Seven protons and seven neutrons in the 0g9/2 shell with an attraction in J = 2 pairs alone: bounds on the lowest I = 17, T = 0 level

Seven protons and seven neutrons occupy one j = 9/2 orbit, a finite basis of 20 states. In MeV,
H = −n₂,
where n_J counts the pairs of angular momentum J = 0, …, 9 (isospin 1 for even J, 0 for odd). The lowest level thus has as many J = 2 pairs as its quantum numbers permit. Bound E, the lowest of the four levels with total spin I = 17 and isospin T = 0.

Bounds are rounded outwards (lower ones down, upper ones up). Gaps and percentages come from the printed numbers.

⟨H⟩ depends only on the mean n_J ≥ 0, so minimizing it under any conditions that every state obeys bounds E from below. There are 14·13/2 = 91 pairs, so E ≥ 91·(−1) = −91. Written as a sum over pairs, T² fixes Y = n₀ + n₂ + n₄ + n₆ + n₈ at T(T + 1)/2 + 3·14·12/8 = 63. Likewise I² fixes X = 2 n₁ + 6 n₂ + 12 n₃ + 20 n₄ + 30 n₅ + 42 n₆ + 56 n₇ + 72 n₈ + 90 n₉ at I(I + 1) + 14·12·j(j + 1) = 306 + 4158 = 4464. These sum rules give −39.28, at n₂ = 432/11, n₈ = 261/11 and n₉ = 28.

The square of the rank-k multipole operator (k = 2, …, 9) can't be negative. Recoupled into pairs, it is G_k = 14 + 2 Σ R_k(J) n_J ≥ 0, with R_k(J) = −10(−1)^J{9/2 9/2 J; 9/2 9/2 k} (a 6j symbol). The isovector one (k ≥ 1) is G′_k = 42 + 2 (Σ_(J even) − 3 Σ_(J odd)) R_k(J) n_J ≥ 0. The six holes form pairs too. In a channel of w = 2J + 1 (singlet) or 3(2J + 1) (triplet) states, reordering the operators counts h_J = n_J + w(1 − 2·14/20) ≥ 0 of them, so n₀ ≥ 6/5, n₁ ≥ 6/5, n₂ ≥ 6, n₃ ≥ 14/5, n₄ ≥ 54/5, n₅ ≥ 22/5, n₆ ≥ 78/5, n₇ ≥ 6, n₈ ≥ 102/5 and n₉ ≥ 38/5. The SO(5) quasi-spin Casimir gives n₀ = [(14 − v)(12 − v)/4 + t(t + 1)]/10 at seniority v and reduced isospin t. State counting allows (v, t) = (6, 0), so n₀ = 6/5.

Of these 28 inequalities the minimum violates 16. Each step imposes the violated one that raises the bound most. Only the closest runners-up are named, and bounds come from the unrounded minima.
1. G′₁ = 42 − (198 n₀ − 570 n₁ + 174 n₂ − 450 n₃ + 118 n₄ − 234 n₅ + 30 n₆ + 78 n₇ − 90 n₈ + 486 n₉)/99 is −143 there. Imposing G′₁ ≥ 0 gives E ≥ −25.88, at n₁ ≈ 10.05, n₂ = 207/8, n₈ = 297/8 and n₉ ≈ 17.95. In its place, G₉ (which was −29) would give −26.83, G₆ (which was −28) would give −29.36 and G′₃ (which was −58) would give −29.90.
2. Imposing n₄ ≥ 54/5 gives E ≥ −17.37, at n₁ ≈ 10.05, n₂ ≈ 17.37, n₄ = 54/5, n₈ ≈ 34.83 and n₉ ≈ 17.95. In its place, G₃ (which was −45) would give −18.71, n₆ ≥ 78/5 would give −18.79 and n₀ ≥ 6/5 would give −24.57.
3. Imposing n₆ ≥ 78/5 gives E ≥ −10.28, at n₁ ≈ 10.05, n₂ = 411/40, n₄ = 54/5, n₆ = 78/5, n₈ = 26.325 and n₉ ≈ 17.95. In its place, G₄ (which was −8.0) would give −14.40.
4. Imposing n₀ ≥ 6/5 gives E ≥ −8.97, at n₀ = 6/5, n₁ ≈ 10.05, n₂ = 789/88, n₄ = 54/5, n₆ = 78/5, n₈ ≈ 26.43 and n₉ ≈ 17.95. In its place, n₃ ≥ 14/5 would give no gain.
5. Imposing n₃ ≥ 14/5 gains nothing, but moves the minimum to n₀ = 6/5, n₁ ≈ 7.57, n₂ = 789/88, n₃ = 14/5, n₄ = 54/5, n₆ = 78/5, n₈ ≈ 26.43 and n₉ ≈ 17.63.
6. Imposing n₅ ≥ 22/5 gains nothing, but moves the minimum to n₀ = 6/5, n₁ ≈ 4.57, n₂ = 789/88, n₃ = 14/5, n₄ = 54/5, n₅ = 22/5, n₆ = 78/5, n₈ ≈ 26.43 and n₉ ≈ 16.23.
7. Imposing n₇ ≥ 6 gains nothing, but moves the minimum to n₀ = 6/5, n₁ ≈ 2.25, n₂ = 789/88, n₃ = 14/5, n₄ = 54/5, n₅ = 22/5, n₆ = 78/5, n₇ = 6, n₈ ≈ 26.43 and n₉ ≈ 12.55.
8. G₃ = 14 − (6006 n₀ + 4550 n₁ + 2093 n₂ − 555 n₃ − 2429 n₄ − 2709 n₅ − 1120 n₆ + 1568 n₇ + 2940 n₈ − 1764 n₉)/3003 is −0.654 there. Imposing G₃ ≥ 0 gains nothing, but moves the minimum to n₀ = 6/5, n₁ ≈ 1.99, n₂ = 789/88, n₃ = 14/5, n₄ = 54/5, n₅ ≈ 4.77, n₆ = 78/5, n₇ = 6, n₈ ≈ 26.43 and n₉ ≈ 12.43.
Now all 28 hold, and n₅ ≥ 22/5 is no longer tight. The linear program's multipliers give a certificate, in which no term after the first is negative in this sector. Using Σ n_J = 91,
H = −789/88 + (3/32) G′₁ + (26/33) h₄ + (5/11) h₆ + (12/11) h₀ − (15/44) (Y − 63) + (1/88) (X − 4464) ≥ −789/88.
Leaving out one group at a time, the linear program falls to −11.47 without the hole pairs and to −10.37 without the G′_k, and can spare seniority, the even-rank G_k or the odd-rank G_k.

Trial states in this sector bound E from above. One of greatest G₂, with n_J ≈ 1.20, 1.44, 6.75, 3.09, 12.01, 4.97, 17.54, 7.15, 25.49, 11.35, gives E ≤ −6.74. The best I = 17, T = 0 vector in 18 determinants (20 ms), with n_J ≈ 1.20, 1.27, 7.17, 3.02, 11.14, 5.15, 17.83, 7.70, 25.65, 10.87, gives E ≤ −7.17. The best vector's excess of 1.80 MeV over −8.97 comes from the certificate's terms (multiplier times value in the unrounded state), led by (5/11)·2.23 for h₆ (56%), (3/32)·5.41 for G′₁ (28%) and (26/33)·0.343 for h₄ (15%). The other 1% is rounding.

For O of the form a†a†a† (T1) or a†a†a (T2), the three-body terms of O†O + OO† ≥ 0 cancel, which leaves 49 matrix conditions on the n_J, of size ≤ 10. Another minimum of the linear program violates twelve, above all T2 at rank 3/2 and isospin 1/2. That one implies −75 n₀ − 44 n₁ − 28 n₂ + 49 n₄ + 71 n₅ + 49 n₆ − 25 n₇ − 58 n₈ + 36 n₉ ≥ 0, where step 8 has −32, and this cut alone gains nothing. With all 49, a minimum (uncertified) has n_J ≈ 1.20, 1.34, 7.98, 3.03, 11.13, 5.00, 16.72, 7.18, 25.97, 11.45.
conditions | E ≥ | gap | time
sum rules | −39.28 | 3211% | <1 ms
linear program | −8.97 | 180% | 3 ms
+ T1 | −8.97 | 180% | 20 ms
+ T2 | −7.99 | 82% | 70 ms
Gaps to the upper bound are shares of the 1 MeV spread of the pair energies. So −7.99 ≤ E ≤ −7.17 MeV, with the lower bound from the T2 row, whose own certificate isn't printed.

Adding ⟨H⟩ ≤ −7.17 and extremizing each n_J encloses its mean in the true lowest state.
J | linear program | + T1, T2
0 | 1.20 to 1.20 | 1.20 to 1.20
1 | 1.20 to 2.47 | 1.20 to 2.00
2 | 7.17 to 8.97 | 7.17 to 7.99
3 | 2.80 to 5.07 | 2.80 to 4.02
4 | 10.80 to 13.08 | 10.80 to 12.33
5 | 4.40 to 7.28 | 4.40 to 6.10
6 | 15.60 to 19.56 | 16.43 to 19.08
7 | 6.00 to 10.00 | 6.62 to 8.78
8 | 24.27 to 28.23 | 24.75 to 26.58
9 | 9.36 to 12.48 | 10.17 to 11.62